Bound states of a waveguide link with two leads

· · A · · · · ·
· · B · · · C ·
· · D E F G H I
← J K L · · M ·
· N · · · · · ·
O P · · · · · ·
↓ · · · · · · ·

The lettered columns are 1, 1, 1, 1, 1, 1, 1 and 1 wide, and the rows, from the top, 2, 1, 1, 1, 2 and 2 high. Each arrow continues its row or column to infinity. With hard walls, bound the eigenvalues λₙ of −∇² below the continuum.

Bounds are rounded outwards (lower ones down, upper ones up). Gaps and binding energies come from the printed numbers.

The leads are 1 wide, so the continuum's edge is π² = 9.869604. Hersch's method gives each shared border its own number p, and adds p∫ψ² over that border to the energy on one side and −p∫ψ² on the other, which changes nothing in total. Each piece then separates into intervals with these Robin coefficients at their ends (∞ at walls), and λ₁ is at least the lowest piece's level. The table gives each interval's two coefficients and its ground state, with rounded constants and coordinates measured within the piece, and adds up the exact levels, each rounded down.

piece | x ends: ground state | y ends: ground state | level ≥
A | (∞, ∞): sin(πx) | (−2.43, ∞): sinh(2.43(2−y)) | 9.86 − 5.91 = 3.95
B | (∞, ∞): sin(πx) | (−2.43, 2.43): exp(−2.43y) | 9.86 − 5.91 = 3.95
C | (∞, ∞): sin(πx) | (−2.47, ∞): sinh(2.43(1−y)) | 9.86 − 5.92 = 3.94
D | (∞, 0.37): sin(1.78x) | (−0.3, 2.43): sin(0.894(1−y) + 0.35) | 3.15 + 0.80 = 3.95
E | (−0.37, 2.43): sin(0.822(1−x) + 0.33) | (0.44, ∞): sin(1.81(1−y)) | 0.67 + 3.27 = 3.94
F | (−2.43, 2.4): cosh(2.43(1−x) + 2.5) | (∞, ∞): sin(πy) | −5.91 + 9.86 = 3.95
G | (−2.4, 0.46): cosh(2.43(1−x) + 0.19) | (∞, ∞): sin(πy) | −5.89 + 9.86 = 3.97
H | (−0.46, 2.47): sin(0.718(1−x) + 0.28) | (2.47, 2.47): cos(1.85y − 0.93) | 0.51 + 3.43 = 3.94
I | (−2.47, ∞): sinh(2.43(1−x)) | (∞, ∞): sin(πy) | −5.92 + 9.86 = 3.94
J | (2.43, −1.35): sinh(1.29x + 0.59) | (2.43, ∞): sin(2.37(1−y)) | −1.67 + 5.61 = 3.94
K | (1.35, 0.01): cos(0.962x − 0.95) | (∞, 0.3): sin(1.74y) | 0.92 + 3.03 = 3.95
L | (−0.01, ∞): sin(1.56(1−x)) | (∞, −0.44): sin(1.23y) | 2.44 + 1.50 = 3.94
M | (∞, ∞): sin(πx) | (∞, −2.47): sinh(2.43y) | 9.86 − 5.92 = 3.94
N | (∞, ∞): sin(πx) | (−0.86, −2.43): cosh(2.43y − 0.37) | 9.86 − 5.91 = 3.95
O | (∞, −0.13): sin(1.48x) | (2.43, ∞): sin(1.32(2−y)) | 2.20 + 1.74 = 3.94
P | (0.13, ∞): sin(1.65(1−x)) | (∞, 0.86): sin(1.11y) | 2.72 + 1.24 = 3.96

The leads at J and O, with p = −2.43, have π² − 2.43² ≥ 3.96. So λ₁ ≥ 3.94.

Cutting off a lead 1.5 widths down with a Robin wall of coefficient κ leaves a tail that costs at least its threshold minus κ². So λₙ is at least the smaller of that and the cut region's n-th level, which finite elements bound by Lehmann–Goerisch. The same functions, with tails that decay at the rate κ, give upper bounds. Binding is the edge minus the upper bound.

n | κ | lower | upper | binding/edge | gap/binding
1 | 2.362 | 4.28867 | 4.28870 | 56.5% | 0.00054%
2 | 2.316 | 4.50277 | 4.50280 | 54.4% | 0.00056%
3 | 1.807 | 6.60018 | 6.60049 | 33.1% | 0.0095%
4 | 1.437 | 7.80150 | 7.80176 | 21.0% | 0.013%
5 | 0.8277 | 9.18411 | 9.18428 | 6.94% | 0.025%
6 | 0.4614 | 9.65634 | 9.65655 | 2.16% | 0.099%

Neumann cuts at the arrows' tails leave level 7 at or above 9.944, so exactly six levels lie below the edge. The maps give the trial probabilities in percent (uncertified), with the sign of ψ, or ± where both signs matter.

n = 1, with under 1% in the leads:
 ·  · <1  ·  ·  ·  ·  ·
 ·  ·  1  ·  ·  · <1  ·
 ·  · 27 25  1 <1 <1 <1
 ·  1 25 20  ·  · <1  ·
 · <1  ·  ·  ·  ·  ·  ·
<1 <1  ·  ·  ·  ·  ·  ·

n = 2, with 1% in the leads:
  ·   ·  <1   ·   ·   ·   ·   ·
  ·   ·  <1   ·   ·   ·  <1   ·
  ·   ·  <1  <1  <1  <1  <1  <1
  ·  <1  <1  <1   ·   ·  <1   ·
  ·  +1   ·   ·   ·   ·   ·   ·
+49 +49   ·   ·   ·   ·   ·   ·

n = 3, with under 1% in the leads (rounding makes the sum 99%):
  ·   ·  <1   ·   ·   ·   ·   ·
  ·   ·  <1   ·   ·   ·  +7   ·
  ·   ·  <1  <1  <1  +9 +69  +7
  ·  <1  <1  <1   ·   ·  +7   ·
  ·  <1   ·   ·   ·   ·   ·   ·
 <1  <1   ·   ·   ·   ·   ·   ·

n = 4, with 9% in the leads:
  ·   ·  <1   ·   ·   ·   ·   ·
  ·   ·  <1   ·   ·   ·  <1   ·
  ·   ·  ±1  −7  −1  <1  <1  <1
  · +53 +12  −2   ·   ·  <1   ·
  · +15   ·   ·   ·   ·   ·   ·
 <1  <1   ·   ·   ·   ·   ·   ·

n = 5, with 17% in the leads:
  ·   ·  <1   ·   ·   ·   ·   ·
  ·   ·  <1   ·   ·   ·  <1   ·
  ·   ·  <1  −1  <1  <1  <1  <1
  ·  <1  +1  <1   ·   ·  <1   ·
  · −13   ·   ·   ·   ·   ·   ·
±34 ±34   ·   ·   ·   ·   ·   ·

n = 6, with 6% in the leads:
  ·   ·  −3   ·   ·   ·   ·   ·
  ·   ·  −9   ·   ·   ·  <1   ·
  ·   · −18 +24 +17  +3  <1  <1
  ·  +4  −7  +7   ·   ·  <1   ·
  ·  +2   ·   ·   ·   ·   ·   ·
 <1  <1   ·   ·   ·   ·   ·   ·